He⁺ in a spherical cavity with a Robin wall: Temple and Lehmann bounds

In atomic units, H = −½∇² − 2/r acts in the 3D continuum region r < 1, with ∂ψ/∂r = −½ψ at r = 1. Enclose E, the lowest level with ℓ = 1. Levels are counted within that sector.

Bounds, including intermediate ones, are rounded outwards (lower ones down, upper ones up). Gaps come from the printed numbers.

If E < ρ ≤ E₂, the second level, then (H − E)(H − ρ) ≥ 0. That gives Temple's E ≥ ⟨H⟩ − variance/(ρ − ⟨H⟩) whenever ⟨H⟩ < ρ. A polynomial with one node whose local energy Hψ/ψ is proved to exceed 13.8 shows that E₂ does too. Rounding down, take ρ = 13.

Put r = x and write the radial function as r f(x). On 0 < x < 1,
  Hf = [−x f″ − 4f′ − 4f]/(2x).
The measure is x⁴ dx, and f needs f′(1) = −(3/2)f(1). The first three basis functions are
  f₁ = 5 − 3x,  Hf₁ = −4/x + 6
  f₂ = 7x − 5x²,  Hf₂ = −14/x + 11 + 10x
  f₃ = 9x² − 7x³,  Hf₃ = −45 + 45x + 14x²
i, j | ⟨fᵢ, fⱼ⟩ | ⟨fᵢ, Hfⱼ⟩ | ⟨Hfᵢ, Hfⱼ⟩
1, 1 | 9/7 | 2/5 | 8/15
1, 2 | 191/168 | 47/105 | 28/15
2, 2 | 37/36 | 111/140 | 262/35
1, 3 | 85/84 | 13/28 | 8/3
2, 3 | 67/72 | 499/504 | 467/42
3, 3 | 47/55 | 47/35 | 2339/126

Alone, f₁ has ⟨H⟩ = 14/45 ≈ 0.3111 and variance 0.3180. Subtracting 0.3180/12.69 ≈ 0.0251 gives E ≥ 0.2860.
The 2×2 secular equation 815ε² − 11648ε + 3296 = 0 has roots 0.28881 and 14.004 (rounded up), so E ≤ 0.28881. Lehmann's vector, which maximizes the Temple bound, is near
  f = 9f₁ − 2f₂ = 45 − 41x + 10x²,
  Hf = −8/x + 32 − 20x,
with ⟨H⟩ = 12258/42415 ≈ 0.2890015 and variance 0.004749. Subtracting 0.004749/12.71 ≈ 0.0003736 gives E ≥ 0.288627.
The 3×3 secular equation 135ε³ − 7202ε² + 75745ε − 21274 = 0 has roots 0.28875, 13.958 and 39.103 (rounded up), so E ≤ 0.28875. Lehmann's vector is near
  f = 263f₁ − 75f₂ + 8f₃ = 1315 − 1314x + 447x² − 56x³,
  Hf = −2/x + 393 − 390x + 112x²,
with ⟨H⟩ ≈ 0.288748125 and variance 1.426e-6. Subtracting 1.426e-6/12.71 ≈ 0.000000112 gives E ≥ 0.288748013.

The gap is given relative to Δ = E₂ − E ≈ 13.6:
functions | Ritz upper | Temple with Ritz's vector | Lehmann lower | gap/Δ | seconds
1 | 0.312 | 0.286 | 0.286 | 0.0019 | 0.002
2 | 0.28881 | 0.28861 | 0.28863 | 1.3e-5 | 0.002
3 | 0.288748034 | 0.288748005 | 0.288748015 | 1.4e-9 | 0.004

Local-energy bounds on the lowest level at four values of ℓ:
ℓ | lower | upper
0 | −2.851 | −2.850
1 | 0.288 | 0.289
2 | 4.063 | 4.064
3 | 8.905 | 8.906
So E lies above the lowest level of ℓ = 0, and below every level of ℓ = 2 and 3.